O(4) quantum rotors on the kagome bilayer

Each site of the infinite kagome bilayer (one layer directly above the other) has a unit vector n with 4 components, whose squared angular momentum L² has levels l(l + 2). A site has 4 in-plane bonds and 1 interlayer bond.
H = ½ Σ L_i² − (1/3) Σ_in-plane n_i·n_j − (1/12) Σ_interlayer n_i·n_j.
Bound the ground-state energy per site, e.

Bounds are rounded outwards (lower ones down, upper ones up). Gaps come from the printed bounds.

Write the coupling as −(17/24)n·γn, where the matrix γ has 4/17 on in-plane bonds and 1/17 on interlayer bonds. Then −1 ≤ γ ≤ 1, and dropping L² gives e ≥ −17/24. Next give each bond the share |γ_ij| of its ends' kinetic energy. Its ground state is rotation invariant, and there it is |γ_ij| times the pendulum L² − (17/12) cos θ, with cos θ = n_i·n_j, which is tridiagonal on the zonal harmonics C_l, since cos θ C_l = ((l + 2)C_(l+1) + l C_(l−1))/(2l + 2). Its off-diagonal entries are negative, so putting any positive numbers in place of the C_l bounds it by the least ratio of a row's value to its C_l. Successive ratios C_l/C_(l−1) = 0.115, 0.0655, 1, 1, … give at least −0.1632. The shares add up to ½ per site, so e ≥ −0.0816.

Completing a square gives L_i² ≥ div F_i − F_i² for any tangent field F_i. For a matrix B = b(γ), let F_i be the part of (Bn)_i tangent to the sphere, and s = n_i·(Bn)_i. Then L_i² ≥ 3(B_ii − s) + s² − (Bn)_i², and s² − 3s ≥ −9/4. What is left of H is a quadratic form in unit vectors, which its extreme eigenvalue bounds, so
e ≥ (3/2) tr b − 9/8 − ½ max(b² + (17/12)γ),
with the trace taken per site and the maximum over −1 ≤ γ ≤ 1. Closed walks, with steps u = 4/17 and v = 1/17, give tr γ² = 4u² + v² = 65/289, tr γ³ = 4u³ = 256/4913, tr γ⁴ = 28u⁴ + 24u²v² + v⁴ ≈ 0.0904, tr γ⁵ = 60u⁵ + 40u³v² ≈ 0.0451 and tr γ⁶ = 264u⁶ + 420u⁴v² + 60u²v⁴ + v⁶ ≈ 0.0493, while tr γ = 0.
b = 1.617 − 0.438γ has tr b = 1.617 and b² + (17/12)γ = 2.614689 + (131/750000)γ + 0.191844γ² ≤ 2.8068, so e ≥ −0.1029.
b = 1.572 − 0.461γ − 0.082γ² has tr b ≈ 1.55356 and b² + (17/12)γ = 2.471184 − (12269/375000)γ − 0.045287γ² + 0.075604γ³ + 0.006724γ⁴ ≤ 2.4756, so e ≥ −0.0325.
b = 1.562 − 0.454γ − 0.075γ² − 0.022γ³ has tr b ≈ 1.54399 and b² + (17/12)γ = 2.439844 − (611/375000)γ − 0.028184γ² − 0.000628γ³ + 0.025601γ⁴ + 0.0033γ⁵ + 0.000484γ⁶ ≤ 2.4399, so e ≥ −0.0290.
The spherical model's b = √(17/12 + 1 − (17/12)γ) has tr b ≥ 1.53764 by Gauss quadrature, so e ≥ −0.0269.

From above, independent rotors with |ψ|² = exp(κ cos θ) have ⟨cos θ⟩ = m(κ) = I₂(κ)/I₁(κ) and energy (3/8)κm − (17/24)m². No κ that was tried goes below 0. Let h = (17/12)γn. The Jastrow state |ψ|² = exp(½β Σ n·h) has, by parts, the energy ((3/8)β − ½)⟨n·h⟩. Take β = 0.64. Given the neighbours, n·h has the mean |h|m(β|h|). As m(x)/x falls, |h| ≤ 17/12, and ⟨h²⟩ ≥ 65/144 by Griffiths' inequality, ⟨n·h⟩ ≥ (65/204)m(68/75) ≥ 0.06986, and e ≤ −0.0181. If |ψ|² is the distribution of the directions of correlated Gaussian vectors, the bound is only −0.0153.

The table collects the lower bounds, by the degree of b. Gaps to −0.0181 are relative to the best trial state's |e|, 0.0181.
method | e ≥ | gap | seconds
single bonds | −0.0816 | 351% | –
degree 1 | −0.1029 | 469% | 0.005
degree 2 | −0.0325 | 80% | 0.007
degree 3 | −0.0290 | 60% | 0.007
degree 5 | −0.0270 | 49% | 0.009
degree 8 | −0.0269 | 49% | 0.02
square root | −0.0269 | 49% | 0.2
So −0.0269 ≤ e ≤ −0.0181. Second-order perturbation theory gives −(2 × 1/9 + 1/2 × 1/144)/12 ≈ −0.0188, which isn't excluded. Spin waves give −17/24 + 3/2 × 1.143 ≈ 1.01, above a trial state.

With N components, the coupling scaled as N(N − 1), and the better lower bound's gap relative to the size of the upper bound:
N | factor | e ≥ (bonds) | e ≥ (square root) | e ≤ | state | gap
2 | 1/6 | −0.0138 | −0.0070 | −0.0030 | Jastrow | 133%
3 | 1/2 | −0.0408 | −0.0153 | −0.0091 | Jastrow | 68%
5 | 5/3 | −0.1346 | −0.0419 | −0.0302 | Jastrow | 39%
9 | 6 | −0.4860 | −0.1347 | −0.1082 | Jastrow | 24%
16 | 20 | −1.602 | −0.425 | −0.371 | Gaussian | 15%
32 | 248/3 | −6.624 | −1.695 | −1.586 | Gaussian | 6.9%